The order of the 1s 2ℓ levels of charges −1, −1, +4 with masses 1, 1, ∞ in a plane

Particles 1, 2 and 3 have charges −1, −1, +4 and masses 1, 1, ∞, and move in a continuous plane, with 1/r potentials. The first two are identical, with spin ½. With ħ = 1,
H = p₁²/2 + p₂²/2 − 4/r₁ − 4/r₂ + 1/r₁₂,
where r₁ and r₂ are measured from particle 3.
Without the repulsion, the lowest ³S, the second ¹S, the lowest ³P and the lowest ¹P levels coincide, in the shell 1s 2ℓ. Here S means angular momentum 0 with even parity under reflection, and P angular momentum 1. The superscripts 1 and 3 mean symmetry and antisymmetry in the positions of 1 and 2. In all these sectors the continuum starts at E∞ = −32, the 1s energy of the pair (1, 3). Prove in which order the levels lie, by enclosing their binding energies B = E∞ − E.

Bounds and intervals are rounded outwards (lower ends down, upper ends up). So are the percentages, which come from the printed intervals.

First-order perturbation theory, which proves no order, starts from B = 3.556 and raises the energies by these amounts:
level | direct repulsion | exchange | B
³S | 1.563 | −0.166 | 2.159
¹S | 1.563 | 0.166 | 1.827
³P | 1.843 | −0.138 | 1.851
¹P | 1.843 | 0.138 | 1.575
It suggests the energy order ³S < ³P < ¹S < ¹P.

A proof needs an upper bound on one level to fall below a lower bound on another. Bazley's projection replaces 1/r₁₂ by the inverse of the matrix of r₁₂ on j hydrogenic states, which by Cauchy–Schwarz lowers every level. It bounds B for each level and for the next one of its sector:
level | j | B ≤ | next level's B ≤ | exponents of r₁, r₂ in its trial function
³S | 5 | 2.384 | 0.820 | (8, 3.4) (9.2, 9.2)
¹S | 7 | 2.351 | 0.820 | (8, 3.4) (16, 16)
³P | 5 | 2.201 | 0.790 | (8, 3.4) (9.2, 9.2)
¹P | 5 | 2.166 | 0.780 | (8, 3.4) (9.2, 9.2)

With ρ the bound on the next level, Temple's inequality E ≥ ⟨H⟩ − σ²/(ρ − ⟨H⟩) turns a function of small variance σ² into a lower bound, and Lehmann's method picks the best one. Rayleigh–Ritz gives the upper bound. The functions are those exponentials times angular factors and polynomials of degree up to Ω in r₁, r₂, r₁₂, with exact cusps. Some exponents were tuned beforehand with dozens of terms, which the times leave out. Brackets give the best interval for B so far, Bazley's bound included. A level is refined, up to Ω = 11 or 380 terms, only while its interval overlaps another's, and otherwise keeps its last one.
Ω = 2 (up to 5 terms, 0.05 s): ³S [2.001, 2.384], ¹S [1.489, 2.351], ³P [1.986, 2.201], ¹P [1.867, 2.166]. Nothing new is decided.
Ω = 3 (up to 15 terms, 0.2 s): ³S [2.251, 2.297], ¹S [2.036, 2.351], ³P [2.028, 2.130], ¹P [1.916, 2.023]. In energy, this puts ³S below ³P and ¹P; ¹S below ¹P; ³P below ¹P.
Ω = 4 (up to 37 terms, 0.3 s): ³S [2.2584, 2.2595], ¹S [2.063, 2.174], ³P [2.0306, 2.0380]. In energy, this puts ³S below ¹S; ¹S below ³P.

So the energies obey ³S < ¹S < ³P < ¹P. Between neighbours whose order is proved, B falls by 3.7 to 8.7% from ³S to ¹S, 1.2 to 6.6% from ¹S to ³P and 0.37 to 6.0% from ³P to ¹P. First order misplaces ³P below ¹S. Upper bounds on the energies alone would have put, for example, ¹P below ¹S at Ω = 2.